Entropy of the five-colouring problem on a two-dimensional net with coordination 5 and 6

The infinite net has sites A, B, C and D in each cell (x,y). The bonds are A–B, A–B(−1,0), A–C, A–C(0,−1), A–D(−1,0), A–D(0,−1), B–C, B–D, B–D(0,−1), C–D, C–D(−1,0) and their translates, where a bare letter means cell 0. Each site has one of the colours a, b, c, d, e, and δᵢⱼ is 1 for equal colours and 0 otherwise. The Boltzmann weight has a factor (1 − δᵢⱼ) for each bond. Z sums these weights on a box of N sites with free boundaries. Bound p = lim (ln Z)/N, the entropy per site.

Bounds are rounded outwards (lower ones down, upper ones up). Gaps and percentages come from the printed numbers.

Label sublattices by x − y mod 3, and give the states a, b, c, d, e independent probabilities (1/2, 0, 0, 1/2, 0) on A₀, B₁, C₂ and D₀; (0, 1/2, 1/2, 0, 0) on A₁, B₂, C₀ and D₁; (0, 0, 0, 0, 1) on A₂, B₀, C₁ and D₂, which breaks no exclusion. No state has an entropy above p, so p ≥ 0.4620.

Order the sites by y, then x, then letter, and write the weight as a product of one factor W per site, which depends on that site and on a few earlier ones, its shield. Summing over the last site turns its W into a number R(shield), and so on backwards, so each site multiplies Z by between min R and max R. Moving a positive factor from some sites in one W to their translates in another leaves p unchanged, and can make R more even. Each site is numbered 0, and its shield 1, 2, … is the first k of its list, but always includes those before the semicolon, with which it interacts.
A: D(−1,0), B(−1,0), D(0,−1), C(0,−1); D(1,−1), C(1,−1), D(2,−1), C(2,−1)
B: A, D(0,−1); D(1,−1), D(−1,0), C(1,−1), D(2,−1), C(2,−1), C(−1,0)
C: B, A, D(−1,0); D(1,−1), C(1,−1), C(−1,0), D(2,−1), C(2,−1)
D: C, B; D(1,−1), C(1,−1), D(−1,0), D(2,−1), C(2,−1), C(−1,0)
Shield states are listed up to permuting the colours. States that break an exclusion within the shield cannot occur, and are left out.

With nothing moved, only the sites that interact with site 0 matter.
A: With the exclusion already obeyed on 1–2 and 3–4, W = (1 − δ₀₁)(1 − δ₀₂)(1 − δ₀₃)(1 − δ₀₄), so R(abab) = R(abba) = 3, R(abcd) = 1, and otherwise R = 2.
B: With the exclusion already obeyed on 1–2, W = (1 − δ₀₁)(1 − δ₀₂), and R = 3 always.
C: With the exclusion already obeyed on 1–2 and 2–3, W = (1 − δ₀₁)(1 − δ₀₂)(1 − δ₀₃), so R(aba) = 3, R(abc) = 2.
D: With the exclusion already obeyed on 1–2, W = (1 − δ₀₁)(1 − δ₀₂), and R = 3 always.
Hence 1 × 3 × 2 × 3 ≤ e^(4p) ≤ 3 × 3 × 3 × 3, and 0.722 ≤ p ≤ 1.099.

At k = 3, move factors from 2,3 of A to 0,3 of B and 1,3 of A to 0,3 of D.
A: With the exclusion already obeyed on 1–2 and 3–4, W = (1 − δ₀₁)(1 − δ₀₂)(1 − δ₀₃)(1 − δ₀₄) · (2/3)^(δ₁₃ + δ₂₃), so R(abac) = R(abbc) = 2×2/3 = 4/3, R(abcd) = 1, and otherwise R = 2.
B: With the exclusion already obeyed on 1–2, W = (1 − δ₀₁)(1 − δ₀₂) · (3/2)^δ₀₃, so R(aba) = R(abb) = 3, R(abc) = 3/2 + 2 = 7/2.
C: With the exclusion already obeyed on 1–2 and 2–3, W = (1 − δ₀₁)(1 − δ₀₂)(1 − δ₀₃), so R(aba) = 3, R(abc) = 2.
D: With the exclusion already obeyed on 1–2, W = (1 − δ₀₁)(1 − δ₀₂) · (3/2)^δ₀₃, so R(aba) = R(abb) = 3, R(abc) = 3/2 + 2 = 7/2.
Hence 1 × 3 × 2 × 3 ≤ e^(4p) ≤ 2 × 7/2 × 3 × 7/2, and 0.722 ≤ p ≤ 1.075.

At k = 4, move factors from 2,3 of A to 0,3 of B; 1,3 of A to 0,3 of D; 1,4 of A to 0,4 of D; 2,4 of B to 3,0 of D; 1,3 of C to 0,4 of B; 2,3 of D to 0,3 of B and 2,4 of A to 2,4 of D.
A: With the exclusion already obeyed on 1–2 and 3–4, W = (1 − δ₀₁)(1 − δ₀₂)(1 − δ₀₃)(1 − δ₀₄) · (3/4)^(δ₂₃ + δ₂₄) · (4/7)^δ₁₃ · (2/3)^δ₁₄, so R(abab) = 3×3/7 = 9/7, R(abac) = 2×4/7 = 8/7, R(abba) = R(abbc) = R(abcb) = 3×1/2 = 3/2, R(abca) = 2×2/3 = 4/3, R(abcd) = 1.
B: With the exclusion already obeyed on 1–2 and 1–4, W = (1 − δ₀₁)(1 − δ₀₂) · (7/6)^δ₂₄ · (3/2)^δ₀₄, and R = 3×7/6 = 7/2 always.
C: With the exclusion already obeyed on 1–2 and 2–3, W = (1 − δ₀₁)(1 − δ₀₂)(1 − δ₀₃) · (2/3)^δ₁₃, and R = 3×2/3 = 2 always.
D: With the exclusion already obeyed on 1–2 and 3–4, W = (1 − δ₀₁)(1 − δ₀₂) · (7/4)^δ₀₃ · (3/2)^δ₀₄ · (6/7)^δ₀₃ · (4/3)^(δ₂₃ + δ₂₄), so R(abab) = R(abba) = R(abcd) = 3×4/3 = 4, R(abac) = R(abca) = 3/2 + 2 = 7/2, R(abbc) = R(abcb) = 2 + 2×4/3 = 14/3.
Hence 1 × 7/2 × 2 × 7/2 ≤ e^(4p) ≤ 3/2 × 7/2 × 2 × 14/3, and 0.799 ≤ p ≤ 0.973.

Next, arbitrary moved factors are optimized for each side separately, the lower one by a local search. The upper bound is then the Markov entropy decomposition, which replaces the entropy per site by that of a site given its shield. Gaps are relative to Δ ≈ 0.904, the midpoint of the best bounds.
k | shield states | p ≥ | p ≤ | gap/Δ | time
2 | 11 | 0.722 | 1.099 | 42% | 0.1 s
3 | 15 | 0.722 | 1.059 | 37% | 0.1 s
4 | 28 | 0.814 | 0.963 | 16% | 0.1 s
5 | 82 | 0.885 | 0.923 | 4.2% | 0.2 s
6 | 284 | 0.888 | 0.922 | 3.8% | 0.3 s
7 | 1,033 | 0.896 | 0.912 | 1.8% | 0.8 s
8 | 3,421 | 0.9011 | 0.9074 | 0.70% | 13 s

The Bethe approximation, 0.9958, lies 9.8% of Δ above the best upper bound. At k = 6, the upper bound is 1.099 with nothing moved, no better with one-site factors, 0.935 with pairs, 0.932 with triples and 0.922 with four-site factors, as with all factors.